The critical coupling of a confined well on the line

(a) A particle on the line is kept in |x| < 1, with ∂ψ/∂n = −4ψ at |x| = 1. It has H = p² − λv, with ħ = 1 and v = 1 + |x|. Enclose the coupling λ₁ above which it has a negative level among odd states.
(b) As in (a), with v = 1 + 2|x|.
(c) As in (a), with v = 1 + 3|x|.

Bounds are rounded outwards (lower ones down, upper ones up), and β is rounded up. Gaps and percentages come from the rounded numbers as printed.

(a) Writing ψ = xf(|x|) makes f a radial function in 3 dimensions, with ∇²f = f″ + 2f′/x and weight x². Below, x stands for |x|. The wall sets f′(1) = −5f(1). Let G invert f ↦ −∇²f; here Gxⁿ = ((n + 7)/5 − xⁿ⁺²)/((n + 2)(n + 3)). Then 1/λ₁ is the top eigenvalue of the positive Birman–Schwinger operator K = Gv. The trace of K is (Gv)(0) = 7/30 + 2/15 = 11/30, so λ₁ ≥ 30/11 > 2.7272.

For f > 0 and g = Kf, −∇²g = vf, so Barta's inequality and the Rayleigh quotient of g give inf f/g ≤ λ₁ ≤ ∫vfg/∫vg². Integrals use ∫xⁿ = 1/(n + 3) with the weight.

With f = 7 − 5x², vf = 7 + 7x − 5x² − 5x³ and g = (1/60)h, where h = 107 − 70x² − 35x³ + 15x⁴ + 10x⁵.
  (107 − 70x² − 35x³ + 15x⁴ + 10x⁵)(f/g − 98/25) = 14/25 − 128x²/5 + 686x³/5 − 294x⁴/5 − 196x⁵/5 = (x − 1/6)²[x(1 − x)(1666/15 + 196x/5) + 49x/15 + 3917/270] + 7631/48600 + 2689x/1620 ≥ 0
  ∫vfh = 749/3 + 749/4 − 205 − 635/3 + 30 + 175/2 + 170/9 − 25/2 − 50/11 = 55279/396
  ∫vh² = 11449/3 + 11449/4 − 2996 − 3745 + 620/7 + 7575/4 + 685 − 665/2 − 2925/11 − 175/12 + 400/13 + 50/7 = 8127417/4004
So λ₁ ≥ 98/25 = 3.92 and λ₁ ≤ 60·(55279/396)/(8127417/4004) < 4.1263.

By the trace, K's other eigenvalues are at most 11/30 − 24382251/100607780 ≤ 0.13 = β. This f has ∫vf² = 49/3 + 49/4 − 14 − 35/3 + 25/7 + 25/8 = 1615/168, and Temple's inequality for K gives λ₁ ≥ (∫vfg − β∫vf²)/(∫vg² − β∫vfg) = (55279/23760 − 0.13·(1615/168))/(2709139/4804800 − 0.13·(55279/23760)) > 4.1197.

So 4.1197 ≤ λ₁ ≤ 4.1263, a gap of 0.16% of λ₁ itself. Numerically (uncertified) λ₁ ≈ 4.12477. On the same scale the lower bounds 2.7272, 3.9200 and 4.1197 miss it by 34%, 5.0% and 0.12%, and the upper by 0.037%.

(b) The trace of K is (Gv)(0) = 7/30 + 4/15 = 1/2, so λ₁ ≥ 2.

With f = 7 − 5x², vf = 7 + 14x − 5x² − 10x³ and g = (1/60)h, where h = 143 − 70x² − 70x³ + 15x⁴ + 20x⁵.
  (143 − 70x² − 70x³ + 15x⁴ + 20x⁵)(f/g − 581/200) = 917/200 − 1933x²/20 + 4067x³/20 − 1743x⁴/40 − 581x⁵/10 = (x − 2/5)²[(1 − x)(7553/1000 + 29631x/200 + 581x²/10) + 103437/5000] + 8317/125000 + 12x/125 + 2x² ≥ 0
  ∫vfh = 1001/3 + 1001/2 − 241 − 1450/3 − 75 + 175 + 905/9 − 25 − 200/11 = 52907/198
  ∫vh² = 20449/3 + 20449/2 − 4004 − 10010 − 30850/7 + 8475/2 + 3760 + 70 − 1125 − 2275/6 + 1600/13 + 400/7 = 418333/78
So λ₁ ≥ 581/200 = 2.905 and λ₁ ≤ 60·(52907/198)/(418333/78) < 2.98932.

By the trace, K's other eigenvalues are at most 1/2 − 4601663/13755820 ≤ 0.17 = β. This f has ∫vf² = 49/3 + 49/2 − 14 − 70/3 + 25/7 + 25/4 = 373/28, and Temple's inequality for K gives λ₁ ≥ (∫vfg − β∫vf²)/(∫vg² − β∫vfg) = (52907/11880 − 0.17·(373/28))/(418333/280800 − 0.17·(52907/11880)) > 2.98730.

So 2.98730 ≤ λ₁ ≤ 2.98932, a gap of 0.068% of λ₁ itself. Numerically (uncertified) λ₁ ≈ 2.988839. On the same scale the lower bounds 2.00000, 2.90500 and 2.98730 miss it by 33%, 2.8% and 0.051%, and the upper by 0.016%.

(c) The trace of K is (Gv)(0) = 7/30 + 2/5 = 19/30, so λ₁ ≥ 30/19 > 1.57894.

With f = 7 − 5x², vf = 7 + 21x − 5x² − 15x³ and g = (1/60)h, where h = 179 − 70x² − 105x³ + 15x⁴ + 30x⁵.
  (179 − 70x² − 105x³ + 15x⁴ + 30x⁵)(f/g − 459/200) = 1839/200 − 2787x²/20 + 9639x³/40 − 1377x⁴/40 − 1377x⁵/20 = (x − 1/2)²[(1 − x)(1377/80 + 1377x/8 + 1377x²/20) + 1307/160] + 16(x − 4271/10240)² + 434271/6553600 ≥ 0
  ∫vfh = 1253/3 + 3759/4 − 277 − 815 − 250 + 525/2 + 710/3 − 75/2 − 450/11 = 57575/132
  ∫vh² = 32041/3 + 96123/4 − 5012 − 18795 − 102500/7 + 28125/4 + 28415/3 + 3885/2 − 28125/11 − 5775/4 + 3600/13 + 1350/7 = 6392589/572
So λ₁ ≥ 459/200 = 2.295 and λ₁ ≤ 60·(57575/132)/(6392589/572) < 2.34170.

By the trace, K's other eigenvalues are at most 19/30 − 130461/305500 ≤ 0.21 = β. This f has ∫vf² = 49/3 + 147/4 − 14 − 35 + 25/7 + 75/8 = 2861/168, and Temple's inequality for K gives λ₁ ≥ (∫vfg − β∫vf²)/(∫vg² − β∫vfg) = (11515/1584 − 0.21·(2861/168))/(2130863/686400 − 0.21·(11515/1584)) > 2.34081.

So 2.34081 ≤ λ₁ ≤ 2.34170, a gap of 0.038% of λ₁ itself. Numerically (uncertified) λ₁ ≈ 2.341496. On the same scale the lower bounds 1.57894, 2.29500 and 2.34081 miss it by 33%, 2.0% and 0.029%, and the upper by 0.0087%.